Coupled CH₃ and CD₃ tops in 3,4-dimethylpyridine

In 3,4-dimethylpyridine (SMILES Cc1ccncc1C), top 1 is a CH₃ on C and top 2 a CD₃ on C, with top 1 nearer to the N atom. Let φᵢ be top i's angle from the potential's minimum, right-handed about the bond that points out to it. With pᵢ = −i∂/∂φᵢ, yᵢ = 1 − cos 3φᵢ and sᵢ = sin 3φᵢ, the model on the torus is, in cm⁻¹,

H = 5.39p₁² + 2.75p₂² + 0.11p₁p₂ + 234y₁ + 196y₂ + 30y₁y₂ − 45s₁s₂.

The potential was fitted to MP2/def2-TZVP energies of relaxed structures (rms error 7 cm⁻¹), and the kinetic terms come from the moments of inertia; the rounded numbers define H. Each pᵢ is conserved modulo 3. Let E(σ₁,σ₂) be the lowest level with pᵢ ≡ σᵢ, and bound E(0,0), E(1,0), E(0,1), E(1,1) and E(1,−1) well enough to order them. All claims are about this model, not about experiment.

Bounds, including derived ones and the separated tops' levels, are rounded outwards (lower ones down, upper ones up), unless marked ≈. The percentage comes from the printed numbers.

First separate the tops, using 0.11p₁p₂ ≥ −0.055(p₁² + p₂²), 30y₁y₂ ≥ 0 and −45s₁s₂ ≥ −22.5(s₁² + s₂²). Then H ≥ h₁ + h₂, with h₁ = 5.335p₁² + 234y₁ − 22.5s₁² and h₂ = 2.695p₂² + 196y₂ − 22.5s₂². Plane waves with a bounded tail give their two lowest levels from below: h₁ has 66.055 and 194.684 for σ = 0, and 66.06 and 194.508 for σ = ±1; h₂ has 42.409 and 126.022 for σ = 0, and 42.409 and 126.016 for σ = ±1. The sum of the two tops' lowest levels bounds a sector's lowest level. The smaller sum with one top excited, β, bounds its next level.

sector | separable bound | β
(0,0) | 108.464 | 192.077
(1,0) | 108.469 | 192.082
(0,1) | 108.464 | 192.071
(1,1) | 108.469 | 192.076
(1,−1) | 108.469 | 192.076

Against the upper bound E(0,0) ≤ 119.904857 found below, this is 11.4 too low (9.5% of E(0,0), in 400 ms), whereas the product state closest to the last Ritz vector below gives E(0,0) ≤ 120.42, 0.52 higher. Switching on one coupling at a time (uncertified), 0.11p₁p₂ moves the level by −0.0028 and leaves a slack of 0.81; 30y₁y₂ moves the level by 0.60 and leaves a slack of 0.60; −45s₁s₂ moves the level by −0.45 and leaves a slack of 10.

In waves with pᵢ = σᵢ + 3kᵢ, the diagonal is the kinetic energy plus 460, and the elements for a step in (p₁, p₂) are −132 for ±(3, 0), −113 for ±(0, 3), 18.75 for ±(3, 3) and −3.75 for ±(3, −3). Keep |kᵢ| ≤ M. The Ritz vector's mean and variance, evaluated exactly, go into Temple's inequality with β. In the table it first beats the separable bound at M = 3, where it is 120.076 − 101.98/(192.077 − 120.076) ≈ 118.66 for E(0,0). Differences between sectors are taken before the levels' bounds are rounded.

M | E(0,0) | E(1,0) − E(0,0) | E(0,1) − E(0,0) | E(1,1) − E(1,−1) | time
1 | [−220, 163] | [−432, 386] | [−410, 384] | [−474, 472] | 8 ms
2 | [101, 124] | [−26, 24] | [−24, 24] | [−28, 28] | 20 ms
3 | [118.6, 120.1] | [−1.8, 1.5] | [−1.8, 1.5] | [−2.2, 2.2] | 40 ms
4 | [119.865, 119.909] | [−0.048, 0.049] | [−0.07, 0.05] | [−0.09, 0.09] | 50 ms
5 | [119.90421, 119.90491] | [0.0035, 0.0051] | [−0.0013, 0.0009] | [−0.0016, 0.0016] | 80 ms
6 | [119.904850, 119.904858] | [0.004356, 0.004370] | [0.000078, 0.000101] | [−1.7×10⁻⁵, 1.7×10⁻⁵] | 100 ms
7 | [119.904856, 119.904857] | [0.0043629, 0.0043631] | [9.365×10⁻⁵, 9.380×10⁻⁵] | [−1.1×10⁻⁷, 1.1×10⁻⁷] | 200 ms
8 | [119.904856, 119.904857] | [0.0043630, 0.0043631] | [9.3754×10⁻⁵, 9.3756×10⁻⁵] | [−4.5×10⁻¹⁰, 3.5×10⁻¹⁰] | 300 ms
9 | [119.904856, 119.904857] | [0.0043630, 0.0043631] | [9.3755×10⁻⁵, 9.3756×10⁻⁵] | [−4.61×10⁻¹¹, −4.41×10⁻¹¹] | 300 ms
10 | [119.904856, 119.904857] | [0.0043630, 0.0043631] | [9.3755×10⁻⁵, 9.3756×10⁻⁵] | [−4.5122×10⁻¹¹, −4.5118×10⁻¹¹] | 400 ms

The sign of E(1,0) − E(0,0) is fixed at M = 5, the sign of E(0,1) − E(0,0) is fixed at M = 6 and the sign of E(1,1) − E(1,−1) is fixed at M = 9. The last row's bounds also put E(1,0) − E(0,1) in [0.0042692, 0.0042693] and E(1,1) − E(1,0) in [9.3761×10⁻⁵, 9.3762×10⁻⁵], so the order in 3,4-dimethylpyridine is E(0,0) < E(0,1) < E(1,0) < E(1,1) < E(1,−1). The splitting E(1,0) − E(0,0) is 130.79 to 130.81 MHz. For independent tops the splittings would add; here the mean of E(1,±1) departs from that by an amount in [6.52×10⁻⁹, 6.53×10⁻⁹]. Alone, and uncertified, 0.11p₁p₂ would make E(1,1) − E(1,−1) equal to 2.8×10⁻⁹, and −45s₁s₂ to 1.2×10⁻¹⁰.

Gaps and ratios use the printed bounds unless stated. Intermediate decimals and uncertified values are each rounded from full precision. The conclusions use the row M = 10.